Order of two Bloch levels at Γ in a face-centred cubic lattice with space group Fm3̄m

A particle in the infinite continuum has H = −∇² + V, with

V = 0.6 C₁ − 0.6 C₂
C₁ = cos 2x + cos 2y + cos 2z
C₂ = cos 3x cos y cos z + cyclic

Lengths are in units of a/2π and energies of (2πħ/a)²/2m, for a cube of side a. Reciprocal vectors G = (h, j, l) have integer entries that are all even or all odd, and |G|² = h² + j² + l².

At Bloch vector k = (0, 0, 0), sector A is even under (x, y, z) → (x, y, −z) and (x, z, y), and odd under (−x, y, z). Sector B is even under (z, y, x) and (x, −z, −y), and odd under (−x, y, z). Bound their lowest levels, E_A and E_B, and Δ = E_B − E_A. “+ cyclic” adds the two images, under x → y → z → x, of all the terms before it in its sum.

Bounds are rounded outwards (lower ones down, upper ones up). Percentages, and bounds on Δ for this V, come from the printed numbers.

Term by term V ≥ −(0.6×3 + 0.6×3) = −3.6, and subdividing the cell proves V ≥ v = −1.81.

Sector A has symmetrized waves of kinetic energy 3, 4, 8, …, of which 13 are needed.

function | kinetic energy t | mean square
f₁ = sin x cos y cos z | 3 | 1/8
f₂ = sin 2x | 4 | 1/2
f₃ = sin 2x cos 2y + sin 2x cos 2z | 8 | 1/2
f₄ = sin 3x cos y cos z | 11 | 1/8
f₅ = sin x cos 3y cos z + sin x cos y cos 3z | 11 | 1/4
f₆ = sin 2x cos 2y cos 2z | 12 | 1/8
f₇ = sin 4x | 16 | 1/2
f₈ = sin 3x cos 3y cos z + sin 3x cos y cos 3z | 19 | 1/4
f₉ = sin 4x cos 2y + sin 4x cos 2z | 20 | 1/2
f₁₀ = sin 2x cos 4y + sin 2x cos 4z | 20 | 1/2
f₁₁ = sin 4x cos 2y cos 2z | 24 | 1/8
f₁₂ = sin 2x cos 4y cos 2z + sin 2x cos 2y cos 4z | 24 | 1/4
f₁₃ = sin 5x cos y cos z | 27 | 1/8

C₁f₁ = (1/2) f₁ + (1/2) f₄ + (1/2) f₅
C₂f₁ = −(1/8) f₂ + (1/8) f₆ + (1/8) f₇ + (1/8) f₉ + (1/8) f₁₀ + (1/8) f₁₁ + (1/8) f₁₂
Vf₁ = 0.3 f₁ + 0.075 f₂ + 0.3 f₄ + 0.3 f₅ − 0.075 f₆ − 0.075 f₇ − 0.075 f₉ − 0.075 f₁₀ − 0.075 f₁₁ − 0.075 f₁₂
C₁f₂ = f₃ + (1/2) f₇
C₂f₂ = −(1/2) f₁ + (1/2) f₅ + (1/2) f₈ + (1/2) f₁₃
Vf₂ = 0.3 f₁ + 0.6 f₃ − 0.3 f₅ + 0.3 f₇ − 0.3 f₈ − 0.3 f₁₃

So f₁ has energy θ = 3 + 0.3 = 3.3, and squared couplings (after normalization) w₂ = 0.075²×4 = 0.0225, w₄ = 0.3² = 0.09, w₅ = 0.3²×2 = 0.18, w₆ = 0.075² = 0.005625, w₇ = 0.075²×4 = 0.0225, w₉ = 0.075²×4 = 0.0225, w₁₀ = 0.075²×4 = 0.0225, w₁₁ = 0.075² = 0.005625 and w₁₂ = 0.075²×2 = 0.01125. Orthogonal to f₁ and f₂, H ≥ t + v ≥ 8 − 1.81 = 6.19. So E = 3.2 is a lower bound if the Schur complement of H − E on f₁ and f₂ is nonnegative. Each other function lowers that by at most the product of its couplings over t + v − E, which leaves 1/8 × [[a, b], [b, c]], with
a = 0.1 − 0.27/5.99 − 0.005625/6.99 − 0.0225/10.99 − 0.045/14.99 − 0.016875/18.99 ≥ 0.048
c = 3.2 − 1.44/2.99 − 0.18/5.99 − 0.36/10.99 − 0.18/13.99 − 0.09/21.99 ≥ 2.638
|b| = |0.3 + 0.18/5.99 + 0.09/10.99| ≤ 0.339
As a > 0 and ac ≥ b², E_A ≥ 3.2. From above, f₁ + u f₂ has energy (3.3 + 0.6 u + 16 u²)/(1 + 4 u²), and u = −0.1 gives E_A ≤ 3.27.

Sector B starts at t = 3, 11, 12, …, of which eight are needed.

function | t | mean square
g₁ = sin x sin y sin z | 3 | 1/8
g₂ = sin 3x sin y sin z + cyclic | 11 | 3/8
g₃ = sin 2x sin 2y sin 2z | 12 | 1/8
g₄ = sin 3x sin 3y sin z + cyclic | 19 | 3/8
g₅ = sin 4x sin 2y sin 2z + cyclic | 24 | 3/8
g₆ = sin 5x sin y sin z + cyclic | 27 | 3/8
g₇ = sin 4x sin 4y sin 2z + cyclic | 36 | 3/8
g₈ = sin 6x sin 2y sin 2z + cyclic | 44 | 3/8

C₁g₁ = −(3/2) g₁ + (1/2) g₂
C₂g₁ = −(3/8) g₃ + (1/8) g₅
Vg₁ = −0.9 g₁ + 0.3 g₂ + 0.225 g₃ − 0.075 g₅
C₁g₂ = (3/2) g₁ − g₂ + g₄ + (1/2) g₆
C₂g₂ = −(3/4) g₃ + (1/4) g₇ + (1/8) g₈
Vg₂ = 0.9 g₁ − 0.6 g₂ + 0.45 g₃ + 0.6 g₄ + 0.3 g₆ − 0.15 g₇ − 0.075 g₈

Here θ = 3 − 0.9 = 2.1, and w₂ = 0.3²×3 = 0.27, w₃ = 0.225² = 0.050625 and w₅ = 0.075²×3 = 0.016875. Keeping g₁ and g₂, with E = 2.0613 below 12 − 1.81:
a = 0.0387 − 0.050625/8.1287 − 0.016875/20.1287 ≥ 0.03163
c = 25.0161 − 0.2025/8.1287 − 1.08/15.1287 − 0.27/23.1287 − 0.0675/32.1287 − 0.016875/40.1287 ≥ 24.9056
|b| = |0.9 − 0.10125/8.1287| ≤ 0.88755
As a > 0 and ac ≥ b², E_B ≥ 2.0613. From above, g₁ + u g₂ has energy (2.1 + 1.8 u + 31.2 u²)/(1 + 3 u²), and u = −0.036 gives E_B ≤ 2.0676.

So far −1.2087 ≤ Δ ≤ −1.1324, which already puts B lower. Now let P project on a sector's n functions of least kinetic energy, listed above or not. Ritz's upper bound ignores the rest. Schur's lower bound keeps the couplings to them, but lowers V to −1.81 among them. Aronszajn's lowers W = V + 1.81 ≥ 0 to WP(PWP)⁻¹PW, and also bounds the second level, which Temple's inequality needs.

sector | n | Ritz (upper) | Schur | Aronszajn | Temple | (upper − best lower)/splitting | time
A | 1 | 3.30 | 2.16 | 2.18 | no bound | 97% | 4 ms
A | 3 | 3.266 | 3.208 | 3.209 | 2.663 | 4.9% | 5 ms
A | 7 | 3.2247 | 3.2217 | 3.2217 | 3.1583 | 0.26% | 5 ms
A | 16 | 3.222101 | 3.222072 | 3.222073 | 3.220912 | 0.0024% | 5 ms
A | 36 | 3.22207502 | 3.22207497 | 3.22207497 | 3.22207153 | 4.3×10⁻⁶% | 7 ms
B | 1 | 2.100 | 2.055 | 2.057 | 2.054 | 3.7% | 4 ms
B | 3 | 2.0633 | 2.0621 | 2.0621 | 2.0605 | 0.10% | 5 ms
B | 7 | 2.0622191 | 2.0622119 | 2.0622119 | 2.0621903 | 0.00062% | 5 ms

Hence −1.15986312 ≤ Δ ≤ −1.15985587, and B is lower. Among all the levels at this k (uncertified), E_A is shared by bands 6 to 8 and E_B is band 2.

First-order perturbation theory gives Δ = −1.2. Second order gives 3.3 − 0.0225/1 − 0.27/8 − 0.005625/9 − 0.0225/13 − 0.045/17 − 0.016875/21 ≈ 3.2379 for A, which is provably too high, by about 1.4% of |Δ|. For B it gives 2.1 − 0.27/8 − 0.050625/9 − 0.016875/21 ≈ 2.0598, which is provably too low, by about 0.21% of |Δ|.

By Hellmann–Feynman, ⟨C⟩ is a level's slope in that term's amplitude. The means in the converged states are uncertified, and the last column is proved.

term | mean in f₁ | in state A | in g₁ | in state B | Δ without the term
C₁ | 1/2 | 0.34 | −3/2 | −1.60 | [0.0214, 0.0215]
C₂ | 0 | 0.14 | 0 | 0.02 | [−1.20, −1.19]

Removing C₁ reverses the order.